Sharing out the kinetic energy in H₁₄¹³⁺ as an octahedron with a larger concentric cube

Nuclei 1–6 (charge 1) are 0.64 from the origin along ±x, ±y and ±z; nuclei 7–14 (charge 1) are 0.96 from the origin along (±1,±1,±1). They are held fixed. An electron in ℝ³, at distances r₁, …, r₁₄ from them, has H = −½Δ − 1/r₁ − … − 1/r₁₄ in atomic units. How well do fragments of fewer than 14 nuclei bound its ground energy E from below?

Bounds are rounded outwards (lower ones down, upper ones up). Gaps, and the percentages of them closed, come from the printed bounds.

The point group Oh makes the sites within {1–6} and {7–14} equivalent. The distances are
site | to 1–6 | to 7–14
1 | 0.905 (×4), 1.28 | 0.789 (×4), 1.43 (×4)
7 | 0.789 (×3), 1.43 (×3) | 1.11 (×3), 1.57 (×3), 1.92

If H is an average of Hamiltonians with charges on fewer sites, E is at least the average of their ground energies, since H's ground state is a trial state for each of these fragments. If each fragment's weight is shared among its images under Oh, it's enough to match the total charges 6 on {1–6} and 8 on {7–14}. Single atoms do best with charge 14 each and the weights 3/7 and 4/7, which gives E ≥ −98. For more sites, a search with linear programs picks weights, and charges in steps of 1. Beyond pairs it skips some sets of sites, favouring the most spread out. Pairs are certified in spheroidal coordinates, larger fragments by Birman–Schwinger.

With nearest-neighbour pairs:
−½Δ − 6/r₁ − 8/r₇ (sites 0.789 apart) ≥ −39.68, weight 1
Its images average to H, so E ≥ −39.68.

With all pairs:
−½Δ − 7/r₁ − 7/r₆ (sites 1.28 apart) ≥ −30.03, weight 3/7
−½Δ − 7/r₇ − 7/r₁₄ (sites 1.92 apart) ≥ −28.16, weight 4/7
The charges add up: (3/7)(14) = 6 on {1–6}; (4/7)(14) = 8 on {7–14}. So E ≥ −(3/7)(30.03) − (4/7)(28.16) ≥ −28.97.

With triples:
−½Δ − 4/r₁ − 5/r₂ − 5/r₅ (sites 0.905, 0.905, 1.28 apart) ≥ −21.71, weight 1/7
−½Δ − 4/r₁ − 4/r₁₁ − 4/r₁₄ (sites 1.43, 1.43, 1.57 apart) ≥ −14.00, weight 2/7
−½Δ − 5/r₁ − 5/r₁₁ − 5/r₁₄ ≥ −19.76, weight 4/7
The charges add up: (1/7)(14) + (2/7)(4) + (4/7)(5) = 6 on {1–6}; (2/7)(8) + (4/7)(10) = 8 on {7–14}. So E ≥ −(1/7)(21.71) − (2/7)(14.00) − (4/7)(19.76) ≥ −18.40.

With quadruples:
−½Δ − 3/r₁ − 3/r₂ − 3/r₁₃ − 3/r₁₄ (sites 0.905, 1.43, 1.43, 1.43, 1.43, 1.11 apart) ≥ −13.26, weight 1/3
−½Δ − 4/r₁ − 4/r₂ − 4/r₁₃ − 4/r₁₄ ≥ −19.31, weight 1/2
−½Δ − 3/r₇ − 3/r₁₀ − 3/r₁₂ − 3/r₁₃ (sites 1.57, 1.57, 1.57, 1.57, 1.57, 1.57 apart) ≥ −11.21, weight 1/6
The charges add up: (1/3)(6) + (1/2)(8) = 6 on {1–6}; (1/3)(6) + (1/2)(8) + (1/6)(12) = 8 on {7–14}. So E ≥ −(1/3)(13.26) − (1/2)(19.31) − (1/6)(11.21) ≥ −15.95.

All 14 nuclei together, with 20 Sturmian shells each, give −14.2553 ≤ E ≤ −14.2541 in 3.1 s. Gaps are measured from −14.2541.
fragments | site sets tried | lower | gap/(−E) | previous gap closed | added time
atoms | 2 | −98 | 588% | – | –
nearest-neighbour pairs | 1 | −39.68 | 178% | 70% | 0.2 s
all pairs | 7 | −28.97 | 103% | 42% | 0.4 s
triples | 8 | −18.40 | 29% | 72% | 14 s
quadruples | 10 | −15.95 | 12% | 59% | 15 s

By weight, the chosen pairs are 1.65 apart, against 1.18 over all 91 pairs. Searching again without one pair and its equivalents takes −28.97 to −29.37 for {7,14} and −29.25 for {1,6}. The pair bound lets each fragment choose its own state, with these uncertified moments:
state | ⟨−½Δ⟩ | ⟨1/r⟩ at 1–6 | ⟨1/r⟩ at 7–14
{1,6}, charges 7, 7 | 24.2 | 3.87 | –
{7,14}, charges 7, 7 | 24.5 | – | 3.76
all 14 | 2.3 | 1.39 | 1.02
On average they pay 24.4 of kinetic energy for 53.4 of attraction, where the real state pays 2.3 for 16.6.

The nuclei repel by at least 83.40, so the −39.68 from nearest-neighbour pairs, unlike the atoms' bound, puts this geometry above −0.5, the energy of hydrogen and 13 distant bare nuclei.